Searching for the best lower bound from a fixed number of operators: 5 electrons in 5 orbitals of the propargyl radical with its C3–H5 and C3–H6 bonds stretched to 1.65 Å

The propargyl radical (C₃H₃, SMILES C#C[CH2], with its heavy atoms numbered from the left), with its C3–H5 and C3–H6 bonds stretched from 1.07 to 1.65 Å. We keep 5 electrons in 5 localized ROHF/6-31G orbitals of the doublet, and freeze the other 16. Filled in the mean field: 1 = σ(C3–H6), 2 = σ(C3–H5). Half filled: 3 = p(C1) − p(C3). Empty: 4 = σ*(C3–H5), 5 = σ*(C3–H6).

Let a_p and b_p remove an up and a down electron from orbital p, and E_pq = a_p†a_q + b_p†b_q. Then H = Σ h_pq E_pq + ½ Σ (pq|rs) (E_pq E_rs − δ_qr E_ps) is defined by these rounded integrals, with h_pq = h_qp and (pq|rs) = (qp|rs) = (rs|pq). Any others are set to zero. That can drop small repulsion integrals. With that and the rounding, this H is only a model of the active space. Energies are in millihartree.
h11 = −2039, h22 = −2039, h33 = −1790, h44 = −1656, h55 = −1656, h12 = −150, h14 = −26, h15 = −281, h24 = −281, h25 = −26, h45 = −12
(11|11) = 530, (11|22) = 322, (11|33) = 374, (11|44) = 325, (11|55) = 523, (22|22) = 530, (22|33) = 374, (22|44) = 523, (22|55) = 325, (33|33) = 464, (33|44) = 375, (33|55) = 375, (44|44) = 555, (44|55) = 332, (55|55) = 555
(12|12) = 18, (13|13) = 30, (14|14) = 19, (15|15) = 160, (23|23) = 30, (24|24) = 160, (25|25) = 19, (34|34) = 20, (35|35) = 20, (45|45) = 20
(11|12) = 24, (11|14) = −19, (11|15) = 17, (11|24) = 88, (11|25) = 37, (11|45) = −2, (22|12) = 24, (22|14) = 37, (22|15) = 88, (22|24) = 17, (22|25) = −19, (22|45) = −2, (33|12) = 30, (33|14) = 2, (33|15) = 110, (33|24) = 110, (33|25) = 2, (33|45) = −25, (44|12) = 17, (44|14) = 33, (44|15) = 94, (44|24) = −6, (44|25) = −22, (44|45) = −6, (55|12) = 17, (55|14) = −22, (55|15) = −6, (55|24) = 94, (55|25) = 33, (55|45) = −6
(12|14) = 11, (12|15) = 26, (12|24) = 26, (12|25) = 11, (12|45) = 6, (13|23) = 18, (13|34) = 10, (13|35) = 22, (14|15) = 12, (14|24) = −8, (14|25) = 3, (14|45) = 12, (15|24) = 42, (15|25) = −8, (15|45) = −22, (23|34) = 22, (23|35) = 10, (24|25) = 12, (24|45) = −22, (25|45) = 12, (34|35) = 4

E₀ is the lowest energy of this finite-basis H for 5 electrons with total spin 1/2. ⟨H⟩ is linear in the moments γ_pq = ⟨E_pq⟩ and Γ(pq|rs) = ⟨E_pq E_rs⟩ − δ_qr γ_ps, the spin-free one- and two-electron reduced density matrices (RDMs). As H is real, we can take the state to be real, with γ_pq = γ_qp and Γ(pq|rs) = Γ(rs|pq) = Γ(qp|sr). Minimizing ⟨H⟩ over all values of the moments that meet a chosen set of necessary conditions is a semidefinite program, and gives a lower bound (the variational 2-RDM method, or bootstrap).

Our operators are the excitations E_pq, the triplet excitations M_pq = √6 b_p†a_q, the singlet pairs S_pq = b_q a_p + b_p a_q, the triplet pairs T_pq = √6 a_q a_p, the hole pairs S† and T†, and c_p = √2 a_p and c†. The square roots only clear fractions. Averaging a state over all directions of its spin leaves γ and Γ unchanged, so we always do so, for trial states too. Then γ and Γ determine the averages of our operators' products. Normal ordering gives
⟨E_pq†E_rs⟩ = δ_pr γ_qs + Γ(qp|rs)
⟨M_pq†M_rs⟩ = 3δ_pr γ_qs − Γ(qp|rs) − 2Γ(qs|rp)
⟨S_pq†S_rs⟩ = Γ(pr|qs) + Γ(ps|qr)
⟨T_pq†T_rs⟩ = Γ(pr|qs) − Γ(ps|qr)
For holes, add 2δ_pq w_rs + 2δ_rs w_pq − δ_ps w_rq − δ_rq w_ps to each Γ(pq|rs), where w = δ − γ.

The N-representability conditions that we impose are:
- Sum rules, two for the number of electrons and one for the total spin: Σ γ_pp = 5, Σ_r Γ(pq|rr) = 4γ_pq and Σ Γ(pq|qp) = −4.
- Box bounds: 0 ≤ γ_pp ≤ 2, 0 ≤ Γ(pp|qq) ≤ 4, and any other γ is within ±1 and Γ within ±2.
- ⟨A†A⟩ ≥ 0 for each single operator A above.
- The square O†O has ⟨O†O⟩ ≥ 0 for every real combination O of the operators in a chosen basis, so that their moment matrix ⟨A†B⟩ is positive semidefinite. It has a block for each type of operator, and the constant 1 counts as type E. Complete blocks give the P (S, T), Q (S†, T†) and G (E, M) conditions.

This H is small enough to diagonalize, so we do that first. To make a trial state, we take the main kets of the exact lowest state, and optimize and round their amplitudes. This trial state, which we don't normalize, gives an upper bound. In its kets, pq creates the singlet pair a_p†b_q† + a_q†b_p†, pp creates a_p†b_p†, and a lone p creates a_p†.
ψ = 100|11 22 3⟩ − 20|11 44 3⟩ − 20|22 55 3⟩ + 8|11 34 2⟩ + 8|22 35 1⟩ + 4|44 55 3⟩ + 3|11 24 3⟩ − 3|11 45 3⟩ + 3|15 22 3⟩ − 3|22 45 3⟩ + 2|11 35 2⟩ − 2|12 44 3⟩ − 2|12 55 3⟩ − 2|15 24 3⟩ + 2|22 34 1⟩ + |14 55 3⟩ + |25 44 3⟩ − |34 55 2⟩ − |35 44 1⟩
Its energy is U ≈ −6271.857, and its correlation energy, counted from its first ket, is 74. The orbitals hold 1.91, 1.91, 1.00, 0.09 and 0.09 electrons. By the gap we mean U minus the lower bound, and by a gain or loss a rise or fall of the lower bound. We also solve with complete blocks beforehand, and use that bound and E₀ to judge our progress and decide when to stop.

We start with the operators that come nearest to annihilating ψ, those whose ⟨A†A⟩ in ψ is under 0.2 times its average over all states with this number and spin:
Block E: all but the constant, E11, E22, E31, E32, E33, E41, E42, E43, E51, E52 and E53
Block M: all but M31, M32, M33, M41, M42, M43, M51, M52 and M53
Block S: all but S11, S12, S13, S22 and S23
Block S†: all but S34†, S35†, S44†, S45† and S55†
Block T: T15, T24, T34, T35, T45
Block T†: T12†, T13†, T15†, T23†, T24†
Block c: c4, c5
Block c†: c1†, c2†
The bound is then −7574.

We may add 11 operators, and want the smallest gap. We first choose them greedily. At each step we look for single operators or small groups that would rule out the current minimizer, and shortlist them, mainly by cheap estimates that use ψ. We try each candidate by solving again, and keep the one that raises the bound most per operator. Those that we show or work through are picked afterwards: the winner, and a sample that favours large gains and violations. Choices are made before rounding, and ties or very near ties are broken arbitrarily. Gains, losses and computed bounds follow from the rounded gaps, so a very small gain or loss shows as zero. Moments, matrix entries, weights and other diagnostics are each rounded from unrounded values, so they can disagree in the last digits, or show as zero when small. Numbers are computed in floating point unless they are called proved. Proved bounds are rounded outwards, and the windows between them come from the printed numbers, as do percentages. By the minimizer we mean the optimal moments, taken near their analytic centre if they aren't unique.

The dual solution is a certificate: it writes ⟨H⟩ as the bound plus nonnegative terms, such as weighted squares. A term's slack is its value in ψ, so the slacks add up to the gap and show where the bound, or ψ, falls short. In a tight certificate, an operator's square can therefore have a large weight only if the operator nearly annihilates ψ. A certificate's split into squares isn't unique, so squares that we quote in different places can come from different splits.

Step 1. The gap is 1302. We try 46 candidates, and show 10.
Slack in each block or other part of the certificate, leaving out any that rounds to zero: box bounds 1234, single operators 4, E 16, M 16, S 15, S† 16, T† 1.
(a) The minimizer has Γ(14|24) = 2 (0.04 in ψ; coefficient −16 in ⟨H⟩, counting every term with this moment) and Γ(15|24) = −2 (−0.07 in ψ; coefficient 84 in ⟨H⟩). For A = E14, B = E15 and C = E42,
⟨A†A⟩ = γ44 + Γ(14|41) = 0
⟨A†B⟩ = γ45 + Γ(14|51) = 0, ⟨B†B⟩ = γ55 + Γ(15|51) = 0
⟨A†C⟩ = Γ(14|24) = 2, ⟨B†C⟩ = Γ(15|24) = −2, ⟨C†C⟩ = γ22 + Γ(24|42) = 2
So O = A − B − C has ⟨O†O⟩ = −6.0, against 1.7 in ψ.
Adding E42 would constrain Γ(24|24), Γ(15|24), Γ(24|25), Γ(14|24) and 2 more, whose box-bound terms have slack 260 + 162 + 47 + 31 + 22 = 522. It gains 481.
(b) The minimizer has Γ(14|15) = −2 (−0.05 in ψ; coefficient 24 in ⟨H⟩), γ11 = 2, γ44 = 0, Γ(14|41) = 0 and Γ(15|51) = 0. For O = E14 + 0.6 E51,
⟨O†O⟩ = [γ44 + Γ(14|41)] + 0.36[γ11 + Γ(15|51)] + 1.2Γ(14|15) = 0.00 + 0.72 − 2.40 = −1.68, against 0.63 in ψ.
Adding E51 would constrain Γ(15|15), Γ(15|24), Γ(14|15), Γ(15|25) and 2 more, whose box-bound terms have slack 260 + 162 + 47 + 31 + 22 = 522. It gains 481.
(c) The minimizer has Γ(14|15) = −2 (−0.05 in ψ; coefficient 24 in ⟨H⟩) and Γ(14|25) = −2 (0.03 in ψ; coefficient 6 in ⟨H⟩). For A = S45†, B = S11† and C = S12†,
⟨A†A⟩ = 2 − γ44 − γ55 + Γ(44|55) + Γ(45|54) = 2
⟨A†B⟩ = 2Γ(14|15) = −4, ⟨B†B⟩ = 4 − 4γ11 + 2Γ(11|11) = 0
⟨A†C⟩ = Γ(14|25) + Γ(15|24) = −4, ⟨B†C⟩ = −2γ12 + 2Γ(11|12) = 0, ⟨C†C⟩ = 2 − γ11 − γ22 + Γ(11|22) + Γ(12|21) = 0
So O = A + 0.8B + 0.8C has ⟨O†O⟩ = −11, against 1.7 in ψ.
Adding S45† would constrain Γ(15|24), Γ(14|15), Γ(24|25), γ15 and 4 more, whose box-bound terms have slack 162 + 47 + 47 + 19 + 38 = 313. It gains 177.
Gains from other candidates: M31 → 16; M41 → 241; M51 → 376; M52 → 241; M53 → 62; S22 → 356; S55† → 364.
We keep E42, which moves an electron from σ(C3–H5) to σ*(C3–H5).

In tables, O combines the new operators, and perhaps some already in the basis, so that its square has a negative average at the minimizer.

Step 2. The gap is 821. We try 47 candidates, and show 8.
Slack by part: box bounds 692, E 75, M 19, S 16, S† 16, T 1, T† 2.
The off-diagonal moments that lower the minimizer's energy most, relative to ψ, are Γ(15|33) = −1.67 (−0.02 in ψ; coefficient 220 in ⟨H⟩), Γ(15|22) = −1.76 (−0.03 in ψ; coefficient 176 in ⟨H⟩) and Γ(15|15) = −2 (−0.38 in ψ; coefficient 160 in ⟨H⟩).
The minimizer has Γ(15|25) = 2 (0.04 in ψ; coefficient −16 in ⟨H⟩) and Γ(14|15) = −2 (−0.05 in ψ; coefficient 24 in ⟨H⟩). For A = M51, B = M14 and C = M25,
⟨A†A⟩ = 3γ11 − 2Γ(11|55) − Γ(15|51) = 4.78
⟨A†B⟩ = −3Γ(14|15) = 6, ⟨B†B⟩ = 3γ44 − 2Γ(11|44) − Γ(14|41) = 0.16
⟨A†C⟩ = −3Γ(15|25) = −6, ⟨B†C⟩ = −2Γ(12|54) − Γ(14|52) = −0.03, ⟨C†C⟩ = 3γ55 − 2Γ(22|55) − Γ(25|52) = 0.18
So O = A − 0.9B + 0.9C has ⟨O†O⟩ = −16, against 5.3 in ψ.
Adding M51 would constrain Γ(15|15), Γ(14|15), Γ(15|25), γ15 and Γ(14|25), whose box-bound terms have slack 260 + 47 + 31 + 22 + 12 = 372. It gains 322.
Other candidates:
add | O | ⟨O†O⟩ | in ψ | gain
E41 | E41 + 0.9 E14 + 0.9 E25 | −5.6 | 1.9 | 99
E51 | E51 + 0.9 E14 − 0.9 E25 | −5.2 | 1.8 | 272
M33 | M33 − 0.9 M15 − 0.7 M24 | −14 | 2.5 | 255
M41 | M14 − 0.8 M41 | −7.1 | 3.5 | 123
S11 | S11 + 0.9 S44 + 0.9 S55 | −11 | 2.7 | 328
S55† | S55† + 0.9 S11† + 0.9 S22† | −11 | 2.7 | 340
c5† | c1† − 0.5 c5† | −0.29 | 0.55 | 11
We keep S55†, which puts a singlet pair into σ*(C3–H6). To see why S11† and S55† go together, note that S11†|22 55 3⟩ = S55†|11 22 3⟩. These kets have amplitudes −20 and 100 in ψ, so they cancel in S11† + 0.2 S55†. Its square averages to 0.0077 in ψ, against 0.16 for S11† alone. The new certificate has S55† in the square of S11† + 0.43 S55† − 0.26 S14† − 0.14 S15† + …, with weight 92, and its cross terms with S55† supply all of the coefficient 160 of Γ(15|15) in ⟨H⟩.

Step 3. The gap is 481. We try 41 candidates, and show 8.
Slack by part: box bounds 341, E 78, M 15, S 13, S† 31, T 1, T† 2.
Terms with most slack, taking at most one from each block: 44(2 + Γ(13|35)) has 82; 44(2 + Γ(23|34)) has 82; the square of E24 + 0.83 E42 + 0.52 E15 + 0.34 E21 + … with weight 96 has 71.
(a) The minimizer has Γ(13|35) = −2 (−0.13 in ψ; coefficient 44 in ⟨H⟩). For A = S13† and B = S35†,
⟨A†A⟩ = 2 − γ11 − γ33 + Γ(11|33) + Γ(13|31) = 0.16
⟨A†B⟩ = −γ15 + Γ(13|35) + Γ(15|33) = −2.65, ⟨B†B⟩ = 2 − γ33 − γ55 + Γ(33|55) + Γ(35|53) = 0.73
So O = A + 0.9B has ⟨O†O⟩ = −4.0, against 0.61 in ψ.
Adding S35† would constrain Γ(13|35) and Γ(23|35), whose box-bound terms have slack 82 + 40 = 122. It gains 121.
(b) The minimizer has Γ(23|35) = −2 (−0.02 in ψ; coefficient 20 in ⟨H⟩), Γ(22|33) = 1.49, Γ(23|32) = −0.43, Γ(25|33) = −0.46, Γ(33|55) = 0.40 and Γ(35|53) = −0.31. For O = T35 + 0.7 T23,
⟨O†O⟩ = [Γ(33|55) − Γ(35|53)] + 0.49[Γ(22|33) − Γ(23|32)] + 1.4[Γ(23|35) − Γ(25|33)] = 0.71 + 0.94 − 2.16 = −0.51, against 1.5 in ψ.
Adding T23 would constrain Γ(23|34) and Γ(23|35), whose box-bound terms have slack 82 + 40 = 122. It gains 3.
(c) The minimizer has Γ(23|35) = −2 (−0.02 in ψ; coefficient 20 in ⟨H⟩) and Γ(23|34) = −2 (−0.13 in ψ; coefficient 44 in ⟨H⟩). For A = M33, B = M24 and C = M25,
⟨A†A⟩ = 3γ33 − 3Γ(33|33) = 2.53
⟨A†B⟩ = −2Γ(23|34) − Γ(24|33) = 5.22, ⟨B†B⟩ = 3γ44 − 2Γ(22|44) − Γ(24|42) = 1.22
⟨A†C⟩ = −2Γ(23|35) − Γ(25|33) = 4.46, ⟨B†C⟩ = 3γ45 − 2Γ(22|45) − Γ(24|52) = 0.16, ⟨C†C⟩ = 3γ55 − 2Γ(22|55) − Γ(25|52) = 0.21
So O = A − 0.8B − 0.8C has ⟨O†O⟩ = −12, against 2.7 in ψ.
Adding M33 would constrain Γ(13|35), Γ(23|34), Γ(13|34) and Γ(23|35), whose box-bound terms have slack 82 + 82 + 40 + 40 = 244. It gains 228.
Gains from other candidates: E32 → 132; E53 → 107; M41 → 96; S11 → 109; S23 → 134.
We keep M33, which flips the spin in p(C1) − p(C3).

Step 4. The gap is 252.6. We try 37 candidates, and show 12.
Slack by part: box bounds 97, E 68, M 35, S 13, S† 34, T 2, T† 4.
(a) The minimizer has Γ(14|14) = −2 (0.00 in ψ; coefficient 19 in ⟨H⟩), γ11 = 1.62, γ44 = 0.42, Γ(11|44) = 0.75 and Γ(14|41) = −0.37. For O = M14 − 0.7 M41,
⟨O†O⟩ = [3γ44 − 2Γ(11|44) − Γ(14|41)] + 0.49[3γ11 − 2Γ(11|44) − Γ(14|41)] + 4.2Γ(14|14) = 0.13 + 1.83 − 8.40 = −6.44, against 2.7 in ψ.
Adding M41 gains 98.1.
(b) The minimizer has Γ(14|15) = −2 (−0.05 in ψ; coefficient 24 in ⟨H⟩) and Γ(15|51) = 0.02. For O = E14 + 0.7 E51,
⟨O†O⟩ = [γ44 + Γ(14|41)] + 0.49[γ11 + Γ(15|51)] + 1.4Γ(14|15) = 0.05 + 0.80 − 2.80 = −1.95, against 0.87 in ψ.
Adding E51 gains 57.7.
(c) The minimizer has Γ(11|11) = 1.51 and Γ(44|44) = 0.10. For O = S44 + 0.7 S11,
⟨O†O⟩ = 2Γ(44|44) + 0.98Γ(11|11) + 2.8Γ(14|14) = 0.20 + 1.48 − 5.60 = −3.92, against 2.0 in ψ.
Adding S11 gains 111.2.
Gains from other candidates: E11 → 6.2; E33 → 19.3; E41 → 81.7; E43 → 4.3; E53 → 10.6; M51 → 60.7; S22 → 35.0; S45† → 72.7; T12 → 6.3.
We keep S11, which takes a singlet pair from σ(C3–H6). Note that S55|22 55 3⟩ = S11|11 22 3⟩. These kets have amplitudes −20 and 100 in ψ, so they cancel in S55 + 0.2 S11. Its square averages to 0.0042 in ψ, against 0.15 for S55 alone. The new certificate has S11 in the square of S55 − 0.54 S15 + 0.36 S11 + 0.25 S45 + …, with weight 68, and its cross terms with S11 supply all of the coefficient 24 of Γ(14|15) in ⟨H⟩.

Steps 5 to 10, showing only what we keep:
step | gap | add | O | ⟨O†O⟩ | in ψ | gain
5 | 141.4 | S44† | S22† + 0.5 S44† | −0.92 | 0.35 | 36.0
6 | 105.4 | S45† | S12† + 0.7 S45† | −2.7 | 0.85 | 23.6
7 | 81.8 | E51 | E15 + E24 + 0.5 E42 + 0.5 E51 | −0.62 | 0.28 | 20.1
8 | 61.7 | S22 | S44 + 0.3 S22 | −0.32 | 0.043 | 18.7
9 | 43.0 | E43, E53 | E13 + E23 + 0.4 E43 + 0.4 E53 | −0.43 | 0.17 | 8.3
10 | 34.7 | M42 | M24 + 0.5 M15 − 0.3 M33 − 0.2 M42 | −0.14 | 0.16 | 2.9

With 11 operators added, the bound is −6303.7 and the gap is 31.8.

Later choices can make earlier ones redundant, so we next try swaps. We take out each of the added operators in turn, try up to 20 likely others in its place, and list the best of them. For up to seven rounds we make the best swap, unless it gains very little. After the first round, a table may show only the best swap and a random sample of the others.

Swap 1. The gap is 31.8.
Slack by part: E 12.5, M 12.0, S 2.5, S† 2.1, T 1.2, T† 1.5.
Terms with most slack: the square of M24 + 0.51 M15 − 0.49 M21 − 0.34 M33 + … with weight 23 has 7; the square of E13 + 0.87 E23 + 0.43 E53 + 0.3 E43 + … with weight 31 has 5.
take out | gap without it | put in | gap then
E42 | 55.3 | M51 | 52.2
E43 | 35.6 | E32 | 33.8
E51 | 53.7 | E33 | 51.2
E53 | 38.3 | S35† | 33.3
M33 | 39.1 | S13 | 34.6
M42 | 34.7 | M51 | 31.8
S11 | 47.8 | M51 | 45.0
S22 | 47.3 | S12 | 44.3
S44† | 49.9 | E33 | 44.4
S45† | 35.3 | E33 | 33.3
S55† | 52.5 | E33 | 45.4
These swaps would gain very little, if anything, so we stop.

A greedy search favours the blocks that it has already opened. So for each block that lacks more than 5 operators at the start, we also try filling it first, and using the others only once it stops gaining. In both stages we undo any last steps that gain little per operator. These are the operators picked, with the gap after each:
Block E first: E42 → 821; E51 → 549; E31 and E32 → 287.0; E41 → 235.2; E52 → 189.7; E33 → 152.1; E11 and E22 → 69.3; E43 and E53 → 58.1.
Block M first: M42 → 926; M51 → 620; M33 → 374; M41 → 235.9; M52 → 170.8; E42 → 137.2; E11 and E22 → 64.8; the constant → 45.4; E51 → 25.88; S11 → 23.05.
We also try a beam search, with a tighter shortlist. It extends each basis by only its most promising candidates, and keeps the best four such bases of each size, counting those with equal gaps as one. It picks these, with the gap after each: E42 → 821; S11 → 493; M33 → 236.8; S55† → 141.4; S22 → 105.9; E51 → 81.2; S44† → 60.3; M42 → 45.4; E53 → 40.3; E11 and E22 → 26.50.

We can also work downwards, by completing blocks and then repeatedly dropping the new operators that the certificate needs least, until few enough are left:
blocks completed | new operators | gap with them all | left after pruning | gap
all | 47 | 9.83 | E11, E22, E42, E51, M33, M42, M51, S11, S22, S34†, S35† | 30.7
We also try completing block E, but even that doesn't beat the greedy choice, so we don't prune it.

The best choice that we kept is the constant, E11, E22, E42, E51, M33, M41, M42, M51, M52 and S11, with a gap of 23.05 against the greedy 31.8. It has 5 operators in common with the greedy choice.

Completing every block, which gives all of P, Q and G, would leave a gap of 9.83. Adding the T1 and T2 conditions as well, ⟨O†O + OO†⟩ ≥ 0 for every cubic O, would leave 1.718.

The sum-of-squares certificate for the conditions that we chose, rounded to rational numbers and verified in exact arithmetic, proves E₀ ≥ −6294.91. These are some of its main squares:
weight | operator | slack
129 | E24 − 0.46 E22 − 0.45 E44 + 1.07 + … | 1.4
93 | E15 − 0.74 E55 − 0.72 E11 + 1.18 + … | 1.1
72 | M24 − 0.21 M42 + 0.21 M44 + 0.19 M25 + … | 3.6
70 | M15 + 0.27 M55 − 0.21 M51 + 0.2 M14 + … | 2.6
60 | E22 + 0.95 E44 + 0.45 E54 − 1.33 + … | 0.8
25 | E11 + 0.86 E55 + 0.68 E45 − 2.03 + … | 1.4
The sum E22 + E44 counts the electrons in σ(C3–H5) and σ*(C3–H5) together, and that number fluctuates much less than its parts: its variance is 0.0065 in ψ, against 0.16 for E22 alone.
The sum E11 + E55 counts the electrons in σ(C3–H6) and σ*(C3–H6) together, and that number fluctuates much less than its parts: its variance is 0.0065 in ψ, against 0.16 for E55 alone.
Note that M24|11 44 3⟩ = −M42|11 22 3⟩. These kets have amplitudes −20 and 100 in ψ, so they cancel in M24 − 0.2 M42. Its square averages to 0.027 in ψ, against 0.25 for M24 alone.

With the trial state, we have proved −6294.91 ≤ E₀ ≤ −6271.85, a window of 23.06, or 31% of ψ's correlation energy. Our earlier diagonalization gave E₀ ≈ −6272.89, so the lower bound is off by 22.02 and the upper by 1.04.